Coupled CH₃ and CD₃ tops in dimethyl trisulfide

In dimethyl trisulfide (SMILES CSSSC), with the dihedrals S–S–S–C near 80° and S–S–S–C near 80°, top 1 is a CH₃ on S and top 2 a CD₃ on S. Let φᵢ be top i's angle from the potential's minimum, right-handed about the bond that points out to it. With pᵢ = −i∂/∂φᵢ, yᵢ = 1 − cos 3φᵢ and sᵢ = sin 3φᵢ, the model on the torus is, in cm⁻¹,

H = 5.24p₁² + 2.65p₂² − 0.12p₁p₂ + 328y₁ + 328y₂ − 2y₁y₂ − 9s₁s₂.

The potential was fitted to MP2/def2-TZVP energies of relaxed structures (rms error 30 cm⁻¹), and the kinetic terms come from the moments of inertia; the rounded numbers define H. Each pᵢ is conserved modulo 3. Let E(σ₁,σ₂) be the lowest level with pᵢ ≡ σᵢ, and bound E(0,0), E(1,0), E(0,1), E(1,1) and E(1,−1) well enough to order them. All claims are about this model, not about experiment.

Bounds, including derived ones and the separated tops' levels, are rounded outwards (lower ones down, upper ones up), unless marked ≈. The percentage comes from the printed numbers.

First separate the tops, using −0.12p₁p₂ ≥ −0.06(p₁² + p₂²), −2y₁y₂ ≥ −(y₁² + y₂²) and −9s₁s₂ ≥ −4.5(s₁² + s₂²), with y² = 2y − s². Then H ≥ h₁ + h₂, with h₁ = 5.18p₁² + 326y₁ − 3.5s₁² and h₂ = 2.59p₂² + 326y₂ − 3.5s₂². Plane waves with a bounded tail give their two lowest levels from below: h₁ has 83.385 and 243.947 for σ = 0, and 83.386 and 243.924 for σ = ±1; h₂ has 59.571 and 175.737 for σ = 0, and 59.571 and 175.737 for σ = ±1. The sum of the two tops' lowest levels bounds a sector's lowest level. The smaller sum with one top excited, β, bounds its next level.

sector | separable bound | β
(0,0) | 142.956 | 259.122
(1,0) | 142.957 | 259.123
(0,1) | 142.956 | 259.122
(1,1) | 142.957 | 259.123
(1,−1) | 142.957 | 259.123

Against the upper bound E(0,0) ≤ 145.871480 found below, this is 2.92 too low (2.0% of E(0,0), in 400 ms), whereas the product state closest to the last Ritz vector below gives E(0,0) ≤ 145.8727, 0.0012 higher. Switching on one coupling at a time (uncertified), −0.12p₁p₂ moves the level by −0.0045 and leaves a slack of 1.1; −2y₁y₂ moves the level by −0.026 and leaves a slack of 0.052; −9s₁s₂ moves the level by −0.010 and leaves a slack of 1.7.

In waves with pᵢ = σᵢ + 3kᵢ, the diagonal is the kinetic energy plus 654, and the elements for a step in (p₁, p₂) are −163 for ±(3, 0), −163 for ±(0, 3), 1.75 for ±(3, 3) and −2.75 for ±(3, −3). Keep |kᵢ| ≤ M. The Ritz vector's mean and variance, evaluated exactly, go into Temple's inequality with β. In the table it first beats the separable bound at M = 4, where it is 145.9168 − 37.649/(259.122 − 145.9168) ≈ 145.584 for E(0,0). Differences between sectors are taken before the levels' bounds are rounded.

M | E(0,0) | E(1,0) − E(0,0) | E(0,1) − E(0,0) | E(1,1) − E(1,−1) | time
1 | [−521, 226] | [−839, 751] | [−799, 749] | [−908, 913] | –
2 | [110, 157] | [−49, 48] | [−48, 48] | [−53, 53] | 20 ms
3 | [141.7, 146.8] | [−6, 6] | [−6, 6] | [−7, 7] | 30 ms
4 | [145.58, 145.92] | [−0.37, 0.34] | [−0.45, 0.36] | [−0.50, 0.50] | 50 ms
5 | [145.860, 145.873] | [−0.013, 0.013] | [−0.020, 0.014] | [−0.022, 0.022] | 70 ms
6 | [145.87122, 145.87151] | [0.00023, 0.00079] | [−0.00052, 0.00030] | [−0.0006, 0.0006] | 100 ms
7 | [145.871476, 145.871480] | [0.0005051, 0.0005125] | [−8×10⁻⁶, 6×10⁻⁶] | [−9×10⁻⁶, 9×10⁻⁶] | 100 ms
8 | [145.871479, 145.871480] | [0.00050882, 0.00050889] | [0.94×10⁻⁶, 1.06×10⁻⁶] | [−9×10⁻⁸, 9×10⁻⁸] | 200 ms
9 | [145.871479, 145.871480] | [0.00050885, 0.00050886] | [1.0251×10⁻⁶, 1.0259×10⁻⁶] | [−6×10⁻¹⁰, 6×10⁻¹⁰] | 400 ms
10 | [145.871479, 145.871480] | [0.00050885, 0.00050886] | [1.0256×10⁻⁶, 1.0257×10⁻⁶] | [−5.7×10⁻¹², −1.0×10⁻¹²] | 400 ms
11 | [145.871479, 145.871480] | [0.00050885, 0.00050886] | [1.0256×10⁻⁶, 1.0257×10⁻⁶] | [−3.378×10⁻¹², −3.363×10⁻¹²] | 500 ms
12 | [145.871479, 145.871480] | [0.00050885, 0.00050886] | [1.0256×10⁻⁶, 1.0257×10⁻⁶] | [−3.3702×10⁻¹², −3.3701×10⁻¹²] | 600 ms

The sign of E(1,0) − E(0,0) is fixed at M = 6, the sign of E(0,1) − E(0,0) is fixed at M = 8 and the sign of E(1,1) − E(1,−1) is fixed at M = 10. The last row's bounds also put E(1,0) − E(0,1) in [0.00050782, 0.00050783] and E(1,1) − E(1,0) in [1.0256×10⁻⁶, 1.0257×10⁻⁶], so the order in dimethyl trisulfide is E(0,0) < E(0,1) < E(1,0) < E(1,1) < E(1,−1). The splitting E(1,0) − E(0,0) is 15.254 to 15.256 MHz. For independent tops the splittings would add; here the mean of E(1,±1) departs from that by an amount in [−9.39×10⁻¹³, −9.38×10⁻¹³]. Alone, and uncertified, −0.12p₁p₂ would make E(1,1) − E(1,−1) equal to −3.3×10⁻¹², and −9s₁s₂ to 6.0×10⁻¹⁶.

Gaps and ratios use the printed bounds unless stated. Intermediate decimals and uncertified values are each rounded from full precision. The conclusions use the row M = 12.